The transverse-field Ising model on a 6-site fragment of the triangular lattice, at Γ = 3

With Pauli matrices on 6 sites, H = C − Γ Σ Xᵢ and C = Σ J ZᵢZⱼ over 8 bonds:
J = 1 on 1–2, 1–3, 2–3, 3–4, 3–5, 4–5, 4–6, 5–6
Bound the lowest energy E₀.

Bounds are rounded outwards (lower ones down, upper ones up), and the values g(b) are rounded down before they are summed. Errors come from the printed bounds.

C is least, −4, in 6 configurations, such as {1,2,4,5} down, which frustrates 1–2, 4–5. So −4 − 6×3 = −22 ≤ E₀ ≤ −18, the energy with every X = 1. Give each site half of its bonds' energy, of size at most ½Σ|J|. Xᵢ anticommutes with that, so E₀ ≥ −3×√(3² + 1²) − 2×√(3² + 1.5²) − √(3² + 2²) ≥ −19.801.

No off-diagonal element is positive, so E₀ ≥ min Hψ/ψ over configurations, for any ψ > 0 (Barta). Take ψ = r^(C/2) with r = 0.861. If flipping site i raises C by 2bᵢ, then Hψ/ψ = Σ g(bᵢ) with g(b) = −b/2 − 3×0.861ᵇ, which is at least −3.649 at b = 4, −3.415 at 3, −3.224 at 2, −3.083 at 1, −3 at 0, −2.985 at −1, −3.047 at −2, −3.201 at −3, −3.459 at −4. The worst configuration at each value of C:
C | configurations | down spins of the worst | Hψ/ψ
−4 | 6 | {1,2,4,5} | g(4) + g(2) + 2g(1) + 2g(0) ≥ −19.039
−2 | 24 | {1,4} | g(3) + g(2) + 3g(0) + g(−1) ≥ −18.624
0 | 14 | {3} | g(4) + 2g(0) + 2g(−1) + g(−2) ≥ −18.666
2 | 8 | {4} | g(3) + g(0) + g(−1) + 3g(−2) ≥ −18.541
4 | 10 | {1…5} | g(2) + 2g(−1) + 2g(−2) + g(−4) ≥ −18.747
8 | 2 | {} | 3g(−2) + 2g(−3) + g(−4) ≥ −19.002
So Barta's bound is E₀ ≥ −19.039.

The eigenvector certifies −18.56347 ≤ E₀ ≤ −18.56346. It has mean X ≈ 0.97, and weight ≈ 0.17 on the 6 minima of C. Optimized Barta and Rayleigh bounds, with sizes counted after symmetry, and errors from that upper end relative to the 0.56346 that it gains below −18:
  log ψ ∝ C (1 parameter): −19.032 (83%) and −18.5598 (0.65%)
  a weight per bond (5 parameters): −18.795 (41%) and −18.5607 (0.49%)
  + ZᵢZⱼ at distance 2 (7 parameters): −18.595 (5.6%) and −18.56339 (0.012%)
  + all ZᵢZⱼ (8 parameters): −18.587 (4.2%) and −18.56344 (<0.01%)
  + any function of each bᵢ (11 parameters): −18.5667 (0.58%) and −18.56346 (<0.01%)
Minimizing ⟨H⟩ subject only to ⟨O†O⟩ ≥ 0 needs no enumeration. It gives −18.575 (2.0%; 28 moments) with O spanned by 1 and single Paulis, −18.575 (2.0%; 49 moments) with bond ZZ too and −18.56347 (<0.01%; 179 moments) with all bond strings.

The two simple lower bounds at other fields, each retuned, with wC shared out among the sites and the rest bounded by C's minimum:
Γ | w | anticommutation ≥ | r | Barta ≥ | E₀ ≤
0.25 | 0.1 | −5.32 | 0.48 | −4.82 | −4.46
1 | 0.4 | −9.25 | 0.7 | −8.14 | −7.34
10 | 1 | −60.58 | 0.9525 | −60.36 | −60.18